How a potential on H polarizes the rest of AlH₂⁻

AlH₂⁻ lies in the yz plane, with z pointing from Al along the bisector of its two equal bonds. It has Al–H = 1.71 Å and ∠HAlH = 92°. Ĥ is the Coulomb Hamiltonian of 6 electrons (10 more are frozen) in 6 orbitals: 4a₁² 2b₂² 5a₁² of Hartree–Fock (RHF) in aug-cc-pVDZ, and the 3 virtual combinations closest to the STO-3G space. Its rounded integrals define a finite-basis problem, not the continuum one. Energies are in Eh, with totals counted from E(RHF) = −243.027 Eh. The Fock levels are 4a₁ −0.319 (53% on H), 2b₂ −0.181 (76% on H), 5a₁ −0.047, 2b₁ 0.404 (100% on Al), 3b₂ 0.624 (76% on Al) and 6a₁ 0.693 (68% on Al). Percentages are uncertified weights of orbitals on sets of like atoms and, below, of vectors in excitations i → a of the RHF determinant (only the largest are listed).

ψ is the lowest of 56 ¹A₁ states (in C₂v), with energy E₀. Let O_b be the number of valence electrons on atom b, in Löwdin-orthogonalized projections of the valence STO-3G functions. Adding −εO_a to Ĥ, where a is one of the H atoms, changes ⟨O_b⟩ by εR_b to first order. Bound R_b, first when b is one of the H atoms, 2 bonds away. Bounds are rounded outwards. Widths are taken from the printed bounds; other table entries, intermediate steps and diagnostics use unrounded values.

As an exception, the self-response's ratio to the uncoupled one comes from the printed numbers. Its range is rounded outwards.

R_b = 2⟨f|K⁻¹|g⟩, where K = Ĥ − E₀, and f and g are the parts of O_aψ and O_bψ orthogonal to ψ. An untimed diagonalization, then verified, supplies ψ and the gap in K ⪰ Δ for each symmetry in which f has a part:
symmetry | states | lowest state | Δ | f consists of | ‖f‖ | ‖g‖ | ⟨f, g⟩
¹A₁ | 55 | 82% 5a₁² → 2b₁² | 0.478 | 44% 2b₂ → 3b₂ and 40% 4a₁ → 6a₁ | 0.411 | 0.411 | 0.1689
¹B₂ | 44 | 91% 5a₁ → 3b₂ | 0.451 | 57% 2b₂ → 6a₁ and 31% 4a₁ → 3b₂ | 0.4233 | 0.4233 | −0.1792

For any x and y, with residuals r = f − Kx and s = g − Ky, J = ⟨f, y⟩ + ⟨x, s⟩ is off by ⟨r|K⁻¹|s⟩. As ‖2K⁻¹ − 1/Δ‖ ≤ 1/Δ, R_b lies in 2J + (⟨r, s⟩ ± ‖r‖‖s‖)/Δ, summed over symmetries (Barnsley–Robinson). With x = y = 0 this is (0.1689 ± 0.4110×0.4110)/0.478 + (−0.1792 ± 0.4233×0.4233)/0.451 ≈ [−0.80, 0.71]. Taking x = f/ω, with f's mean excitation energy ω = 0.644 and 0.612, and y likewise, gives −0.0610 + (0.003869 ± 0.06220×0.06220)/0.478 + (−0.002120 ± 0.04605×0.04605)/0.451 ≈ [−0.071, −0.044]. Later rows make J stationary in larger spaces: the span of O_cψ over all atoms c, or excitations of the determinant. Widths are relative to the uncertified R_b = −0.0566.
x and y | dimension | ms | 2J | centre shift | ± | R_b | relative width | R_a
x = y = 0 | 0 | 1 | 0 | −0.044 | 0.751 | [−0.80, 0.71] | 2670% | [0.00, 1.51]
x ∝ f, y ∝ g | 2 | 1 | −0.061 | 0.0034 | 0.0128 | [−0.071, −0.044] | 48% | [1.110, 1.136]
span of all O_cψ | 2 | 2 | −0.061 | 0.0034 | 0.0128 | [−0.071, −0.044] | 48% | [1.110, 1.136]
singles | 6 | 1 | −0.057 | 0.001 | 0.126 | [−0.19, 0.07] | 459% | [1.03, 1.30]
up to doubles | 33 | 2 | −0.059 | 0.004 | 0.071 | [−0.13, 0.02] | 265% | [1.08, 1.23]
up to triples | 65 | 2 | −0.05708 | 0.0013 | 0.0043 | [−0.0601, −0.0514] | 15% | [1.1246, 1.1333]
up to quadruples | 92 | 2 | −0.0566 | 0.00006 | 0.00063 | [−0.0572, −0.0559] | 2.3% | [1.1262, 1.1276]
up to quintuples | 98 | 2 | −0.0565741 | 0.000031 | 0.000031 | [−0.056575, −0.056512] | 0.11% | [1.126464, 1.126527]

The 2 vectors made from the correlated ψ give an interval 5.6 times narrower than the 33 excitations of the determinant.

For all atoms, beside the uncertified sum over uncoupled RHF orbitals:
b | bonds from H | ⟨f, g⟩ | uncoupled | x ∝ f, y ∝ g | span of all O_cψ | up to quintuples | first of all the trial spaces to fix the sign
H | 0 | 0.3481 | 0.928 | [1.110, 1.136] | [1.110, 1.136] | [1.126464, 1.126527] | x ∝ f, y ∝ g
Al | 1 | −0.3378 | −0.921 | [−1.082, −1.049] | [−1.082, −1.049] | [−1.07002, −1.06989] | x ∝ f, y ∝ g
H | 2 | −0.0103 | −0.007 | [−0.071, −0.044] | [−0.071, −0.044] | [−0.056575, −0.056512] | x ∝ f, y ∝ g

Alternation of the sign with the number of bonds provably fails at the H 2 bonds away. By the best bounds on R_a, the self-response is 1.21 to 1.22 times the uncoupled one.